Rydberg blockade on a 22-site patch of the triangular lattice, at detuning Δ = 2

22 atoms sit on a triangular grid of spacing 1 (dots are empty):
 .   .   .   1   2
   3   4   5   6   7
 8   9  10  11  12
  13  14  15  16  17
 .  18  19  20  21
   .  22   .   .   .
A radius of 1.3 blockades 48 pairs. No such pair may be doubly excited. In units of half the Rabi frequency, H = −Σ σˣᵢ − Δk on the allowed configurations, where k counts excited atoms and Δ = 2. Bound the lowest energy E₀.

Bounds, including those on Hψ/ψ, ⟨k⟩ and the cliques' levels, are rounded outwards (lower ones down, upper ones up). Widths come from the printed bounds.

Keeping the blockade only inside the cliques {1}, {2,6,7}, {3,8,9}, {4,5,10}, {11,12}, {13,14,18}, {15,19,20}, {16,17,21}, {22} enlarges the space, which can only lower the energy. Each clique is then a superatom whose drive grows as √size, with lowest level −(2 + √(4 + 4×3))/2 = −3, −(2 + √(4 + 4×2))/2 > −2.733 and −(2 + √(4 + 4×1))/2 > −2.415, so E₀ ≥ −6×3 − 2.733 − 2×2.415 = −25.563.

Off-diagonal elements are ≤ 0, so E₀ ≥ min Hψ/ψ for any ψ > 0 (Barta). The N(k) configurations with k excitations leave at most F(k) atoms free to be excited. Take ψ = 1.17ᵏ. Then Hψ/ψ (last column) is lowest for an excited set that leaves the most free:
k | N | such a set | its free atoms | F | −k/1.17 − 2k − 1.17F ≥
0 | 1 | {} | {1…22} | 22 | −25.74
1 | 22 | {22} | {1…17,20,21} | 19 | −25.09
2 | 183 | {1,7} | {3,4,8,9,10,11,13…22} | 16 | −24.43
3 | 734 | {1,7,17} | {3,4,8,9,10,11,13,14,15,18,19,20,22} | 13 | −23.78
4 | 1503 | {1,4,7,8} | {11,14…22} | 10 | −23.12
5 | 1545 | {1,7,11,17,20} | {3,4,8,9,13,14,18,22} | 8 | −23.64
6 | 755 | {1,7,11,17,20,22} | {3,4,8,9,13,14} | 6 | −24.15
7 | 167 | {1,4,7,8,11,14,22} | {17,20,21} | 3 | −23.5
8 | 17 | {1,4,7,8,11,14,17,20} | {22} | 1 | −24.01
9 | 1 | {1,4,7,8,11,14,17,20,22} | {} | 0 | −25.7
So this ψ gives E₀ ≥ −25.74. From above, ψ = 4.7ᵏ weights the rows by N×22.09ᵏ, mostly k = 6 (3.2%), k = 7 (15.6%), k = 8 (35.2%) and k = 9 (45.7%). The unrounded weights give ⟨k⟩ ≥ 8.227, so E₀ ≤ −(2 + 2/4.7)⟨k⟩ ≤ −19.95.

Now let ψ be any function of k. Barta gives E₀ ≥ −23.85 if every ratio r(k) = ψ(k+1)/ψ(k) has F(k)r(k) ≤ 23.85 − 2k − k/r(k−1). Rounding each down:
  r(0) = 23.85/22 → 1.084
  r(1) = (23.85 − 2 − 1/1.084)/19 → 1.101
  r(2) = (23.85 − 4 − 2/1.101)/16 → 1.127
  r(3) = (23.85 − 6 − 3/1.127)/13 → 1.168
  r(4) = (23.85 − 8 − 4/1.168)/10 → 1.242
  r(5) = (23.85 − 10 − 5/1.242)/8 → 1.228
  r(6) = (23.85 − 12 − 6/1.228)/6 → 1.16
  r(7) = (23.85 − 14 − 7/1.16)/3 → 1.271
  r(8) = (23.85 − 16 − 8/1.271)/1 → 1.555
and finally 23.85 − 18 − 9/1.555 ≈ 0.062 ≥ 0. This is a tridiagonal eigenproblem with squared off-diagonals (k+1)F(k) = 22, 38, 48, 52, 50, 48, 42, 24, 9. Rayleigh's upper bound replaces F(k) by its mean (k+1)N(k+1)/N(k), giving 22, 2²×183/22 ≈ 33.3, 3²×734/183 ≈ 36.1, 4²×1503/734 ≈ 32.8, 5²×1545/1503 ≈ 25.7, 6²×755/1545 ≈ 17.6, 7²×167/755 ≈ 10.8, 8²×17/167 ≈ 6.51, 9²×1/17 ≈ 4.76.

Barta's and Rayleigh's bounds, each optimized separately, with parameters counted after symmetry and widths relative to the 3.7765 that driving provably gains below −18:
  ψ(k), from the two tridiagonal eigenvalues (9 parameters): [−23.8447, −19.9970], 102%
  a factor per excited atom (22 parameters, 0.2 s): [−23.6965, −21.7735], 51%
  × a function of k (30 parameters, 0.2 s): [−22.6342, −21.7741], 23%
  × a factor per free atom (51 parameters, 2 s): [−21.8197, −21.7764], 1.1%
  × pair factors at distance 2 in the blockade graph (107 parameters, 19 s): [−21.7843, −21.7764], 0.21%
  eigenvector (all 4928 configurations): [−21.7766, −21.7765]

Eigenvectors also give E₀ ≥ −19.9081 at Δ = 1.75 and −23.7044 at 2.25. By concavity in Δ, the ground state's ⟨k⟩ lies between 4(21.7765 − 19.9081) = 7.4736 and 4(23.7044 − 21.7765) = 7.7116.